Envelope bounds from Coulomb and oscillator tangents

(a) A particle in three dimensions has H = −∇² + V with V = ln r + ln(r + 4)/2 (ħ²/2m = 1). E(n, ℓ) is the level with n radial nodes and angular momentum ℓ. Enclose E(0, 8), E(1, 2) and E(2, 1).
(b) As in (a), with V = 2 ln r + ln(r + 4)/2.
(c) As in (a), with V = 8 ln r + ln(r + 4)/2.

Bounds are rounded outwards (lower ones down, upper ones up). Percentage gaps come from the rounded numbers as printed.

(a) Here V′ = 1/r + 1/(2(r + 4)), and
  (r²V′)′ = 1 + r(r + 8)/(2(r + 4)²) ≥ 0
  (V′/r)′ = −2/r³ − (r + 2)/(r²(r + 4)²) ≤ 0
So V is convex in −1/r and concave in r². It lies above each tangent A − Z/r, with levels A − Z²/(2n + 2ℓ + 2)², and below each tangent B + ω²r², with levels B + ω(4n + 2ℓ + 3).

E(0, 8). The best Coulomb contact solves r³V′ = 162, near r = 10.9. At r = 11, Z = r²V′ = 451/30 and A = V + rV′ = 41/30 + ln 11 + (1/2) ln 15, so E ≥ 41/30 + ln 11 + (1/2) ln 15 − (451/540)² > 4.421. For the oscillator r³V′ = 361/2 near 11.5. At r = 11, ω² = V′/(2r) = 41/7260 and B = V − rV′/2 = −41/60 + ln 11 + (1/2) ln 15, so E ≤ −41/60 + ln 11 + (1/2) ln 15 + 19√(41/7260) < 4.497.

E(1, 2). The best Coulomb contact solves r³V′ = 32, near r = 5.00. At r = 5, Z = r²V′ = 115/18 and A = V + rV′ = 23/18 + ln 5 + (1/2) ln 9, so E ≥ 23/18 + ln 5 + (1/2) ln 9 − (115/144)² > 3.348. For the oscillator r³V′ = 121/2 near 6.78. At r = 7, ω² = V′/(2r) = 29/2156 and B = V − rV′/2 = −29/44 + (1/2) ln 11 + ln 7, so E ≤ −29/44 + (1/2) ln 11 + ln 7 + 11√(29/2156) < 3.762.

E(2, 1). The best Coulomb contact solves r³V′ = 32, near r = 5.00. At r = 5, Z = r²V′ = 115/18 and A = V + rV′ = 23/18 + ln 5 + (1/2) ln 9, so E ≥ 23/18 + ln 5 + (1/2) ln 9 − (115/144)² > 3.348. For the oscillator r³V′ = 169/2 near 7.96. At r = 8, ω² = V′/(2r) = 1/96 and B = V − rV′/2 = −2/3 + (1/2) ln 12 + ln 8, so E ≤ −2/3 + (1/2) ln 12 + ln 8 + 13√(1/96) < 3.983.

The bounds, and their gap as a share of the state's kinetic energy, are
level | lower | upper | numerical (uncertified) | kinetic energy (uncertified) | gap
E(0, 8) | 4.421 | 4.497 | 4.4544 | 0.684 | 11%
E(1, 2) | 3.348 | 3.762 | 3.5612 | 0.647 | 64%
E(2, 1) | 3.348 | 3.983 | 3.7032 | 0.653 | 97%

(b) Here V′ = 2/r + 1/(2(r + 4)), and
  (r²V′)′ = 2 + r(r + 8)/(2(r + 4)²) ≥ 0
  (V′/r)′ = −4/r³ − (r + 2)/(r²(r + 4)²) ≤ 0
So V is convex in −1/r and concave in r².

E(0, 8). The best Coulomb contact solves r³V′ = 162, near r = 8.32. At r = 17/2, Z = r²V′ = 1989/100 and A = V + rV′ = 117/50 + 2 ln(17/2) + ln(25/2)/2, so E ≥ 117/50 + 2 ln(17/2) + ln(25/2)/2 − (221/200)² > 6.661. For the oscillator r³V′ = 361/2 near 8.78. At r = 9, ω² = V′/(2r) = 61/4212 and B = V − rV′/2 = −61/52 + 2 ln 9 + (1/2) ln 13, so E ≤ −61/52 + 2 ln 9 + (1/2) ln 13 + 19√(61/4212) < 6.791.

E(1, 2). The best Coulomb contact solves r³V′ = 32, near r = 3.78. At r = 4, Z = r²V′ = 9 and A = V + rV′ = 9/4 + 2 ln 4 + (1/2) ln 8, so E ≥ 9/4 + 2 ln 4 + (1/2) ln 8 − (9/8)² > 4.796. For the oscillator r³V′ = 121/2 near 5.15. At r = 5, ω² = V′/(2r) = 41/900 and B = V − rV′/2 = −41/36 + 2 ln 5 + (1/2) ln 9, so E ≤ −41/36 + 2 ln 5 + (1/2) ln 9 + 11√(41/900) < 5.527.

E(2, 1). The best Coulomb contact solves r³V′ = 32, near r = 3.78. At r = 4, Z = r²V′ = 9 and A = V + rV′ = 9/4 + 2 ln 4 + (1/2) ln 8, so E ≥ 9/4 + 2 ln 4 + (1/2) ln 8 − (9/8)² > 4.796. For the oscillator r³V′ = 169/2 near 6.06. At r = 6, ω² = V′/(2r) = 23/720 and B = V − rV′/2 = −23/20 + 2 ln 6 + (1/2) ln 10, so E ≤ −23/20 + 2 ln 6 + (1/2) ln 10 + 13√(23/720) < 5.909.

The bounds, and their gap as a share of the state's kinetic energy, are
level | lower | upper | numerical (uncertified) | kinetic energy (uncertified) | gap
E(0, 8) | 6.661 | 6.791 | 6.7188 | 1.17 | 11%
E(1, 2) | 4.796 | 5.527 | 5.1675 | 1.13 | 65%
E(2, 1) | 4.796 | 5.909 | 5.4094 | 1.14 | 98%

(c) Here V′ = 8/r + 1/(2(r + 4)), and
  (r²V′)′ = 8 + r(r + 8)/(2(r + 4)²) ≥ 0
  (V′/r)′ = −16/r³ − (r + 2)/(r²(r + 4)²) ≤ 0
So V is convex in −1/r and concave in r².

E(0, 8). The best Coulomb contact solves r³V′ = 162, near r = 4.43. At r = 9/2, Z = r²V′ = 2529/68 and A = V + rV′ = 281/34 + 8 ln(9/2) + ln(17/2)/2, so E ≥ 281/34 + 8 ln(9/2) + ln(17/2)/2 − (281/136)² > 17.09. For the oscillator r³V′ = 361/2 near 4.67. At r = 9/2, ω² = V′/(2r) = 281/1377 and B = V − rV′/2 = −281/68 + 8 ln(9/2) + ln(17/2)/2, so E ≤ −281/68 + 8 ln(9/2) + ln(17/2)/2 + 19√(281/1377) < 17.56.

E(1, 2). The best Coulomb contact solves r³V′ = 32, near r = 1.98. At r = 2, Z = r²V′ = 49/3 and A = V + rV′ = 49/6 + 8 ln 2 + (1/2) ln 6, so E ≥ 49/6 + 8 ln 2 + (1/2) ln 6 − (49/24)² > 10.43. For the oscillator r³V′ = 121/2 near 2.72. At r = 3, ω² = V′/(2r) = 115/252 and B = V − rV′/2 = −115/28 + 8 ln 3 + (1/2) ln 7, so E ≤ −115/28 + 8 ln 3 + (1/2) ln 7 + 11√(115/252) < 13.09.

E(2, 1). The best Coulomb contact solves r³V′ = 32, near r = 1.98. At r = 2, Z = r²V′ = 49/3 and A = V + rV′ = 49/6 + 8 ln 2 + (1/2) ln 6, so E ≥ 49/6 + 8 ln 2 + (1/2) ln 6 − (49/24)² > 10.43. For the oscillator r³V′ = 169/2 near 3.21. At r = 3, ω² = V′/(2r) = 115/252 and B = V − rV′/2 = −115/28 + 8 ln 3 + (1/2) ln 7, so E ≤ −115/28 + 8 ln 3 + (1/2) ln 7 + 13√(115/252) < 14.44.

The bounds, and their gap as a share of the state's kinetic energy, are
level | lower | upper | numerical (uncertified) | kinetic energy (uncertified) | gap
E(0, 8) | 17.09 | 17.56 | 17.292 | 4.13 | 11%
E(1, 2) | 10.43 | 13.09 | 11.716 | 4.09 | 65%
E(2, 1) | 10.43 | 14.44 | 12.570 | 4.10 | 98%